Slowest relaxation of a stirred mixture of 3 species

N particles react by
2A ⇌ A + B, k = 3 forward, 3 back
2A ⇌ A + C, k = 4 forward, 6 back
A + C ⇌ 2B, k = 6 forward, 4 back
A + C ⇌ B + C, k = 1 forward, 1 back
A + C ⇌ 2C, k = 6 forward, 9 back
at rates k·nn′/N, or k·n(n − 1)/N for like reactants. Bound the master equation's least nonzero decay rate Δ, over all compositions, as N → ∞.

All bounds are rounded outwards (lower ones down, upper ones up). The percentage width comes from the printed bounds.

Write dp/dt = −Hp/N. Detailed balance holds at A:B:C = 3:3:2, so H is similar to a sum of positive terms hᵢⱼ, one for each pair of particles. Two particles: H = [[14,−3,−6,0,0,0], [−6,3,0,0,0,0], [−8,0,19,−8,−1,−18], [0,0,−6,8,0,0], [0,0,−1,0,1,0], [0,0,−6,0,0,18]] on AA,AB,AC,BB,BC,CC. So a pair term has norm at most 31.729.

Upper bounds. The fractions obey a′ = −7a² + 3ab − 7ac + 4b² + bc + 9c², b′ = 3a² − 3ab + 13ac − 8b² − bc, c′ = 4a² − 6ac + 4b² − 9c². Near an equilibrium, linear observables are eigenfunctions up to an error of order 1/√N, so each nonzero eigenvalue x of the linearized dynamics is at least Δ. Its matrix is minus the Jacobian. For example, by composition A:B:C,
3:3:2 has [[47,−35,−18], [−35,59,−36], [−12,−24,54]]/8, x(4x² − 80x + 387) = 0, so Δ ≤ (20 − √13)/2 ≤ 8.1973.

Lower bounds. H² sums products of pair terms that coincide (≥ 0), share one particle (T) or are disjoint (R ≥ 0). If T + tR ≥ κH for n particles and some fixed t, averaging over the n-subsets of N particles gives T + tR(n − 3)/(N − 3) ≥ κH(N − 2)/(n − 2). For large N the left side is at most H², so Δ ≥ κ/(n − 2). For n = 3, κ is the least generalized eigenvalue away from the zero mode. On the class of connected states on which H acts:
AAA,AAB,AAC,ABB,ABC,ACC,BBB,BBC,BCC,CCC: H = [[42,−6,−12,0,0,0,0,0,0,0], [−18,20,0,−6,−6,0,0,0,0,0], [−24,0,52,−8,−4,−30,0,0,0,0], [0,−6,−12,14,0,0,0,0,0,0], [0,−8,−8,0,23,0,−24,−2,−18,0], [0,0,−20,0,0,56,0,−8,−2,−54], [0,0,0,0,−6,0,24,0,0,0], [0,0,0,0,−1,−12,0,10,0,0], [0,0,0,0,−6,−2,0,0,20,0], [0,0,0,0,0,−12,0,0,0,54]], T = [[1374,−270,−732,84,78,252,0,0,0,0], [−810,276,264,−102,−60,0,0,0,0,0], [−1464,176,2326,−312,−229,−2178,96,200,120,1296], [252,−102,−468,162,42,252,0,0,0,0], [312,−80,−458,56,268,210,−480,−26,−108,0], [336,0,−1452,112,70,2920,0,−312,−112,−3942], [0,0,48,0,−120,0,384,0,0,0], [0,0,200,0,−13,−468,0,82,12,324], [0,0,80,0,−36,−112,0,8,76,54], [0,0,192,0,0,−876,0,48,12,2268]], κ = −0.9344
That proves nothing.

Lower bounds on Δ as n grows. Knabe's version uses only the n-particle gap ε and the pair term's norm, and the other columns are κ/(n − 2):
n | largest matrix | gap ε of H ≥ | Knabe (ε − 31.729)/(n − 2) | t = 0 | t = 1 | t = 100 | seconds
3 | 10 | 7.256 | none | fails (≈ −0.93) | fails (≈ −0.93) | fails (≈ −0.93) | 0.01
4 | 15 | 16.05 | none | 1.77 | 2.93 | 7.94 | 0.02
5 | 21 | 26.65 | none | 2.87 | 4.54 | 8.116 | 0.02
7 | 36 | 43.6 | 2.3742 | 4.06 | 5.95 | 8.160 | 0.03
10 | 66 | 68.52 | 4.59 | 4.96 | 6.78 | 8.177 | 0.04
15 | 136 | 109.7 | 5.99 | 5.33 | 7.32 | 8.185 | 0.1
25 | 351 | 191.8 | 6.95 | 5.52 | 7.70 | 8.1908 | 0.7

So 8.1908 ≤ Δ ≤ 8.1973, a width of 0.079% of the upper bound. A worst state (uncertified) at n = 25, t = 100 has mean composition 38:36:26%, against 37.5:37.5:25.0% for the best equilibrium above.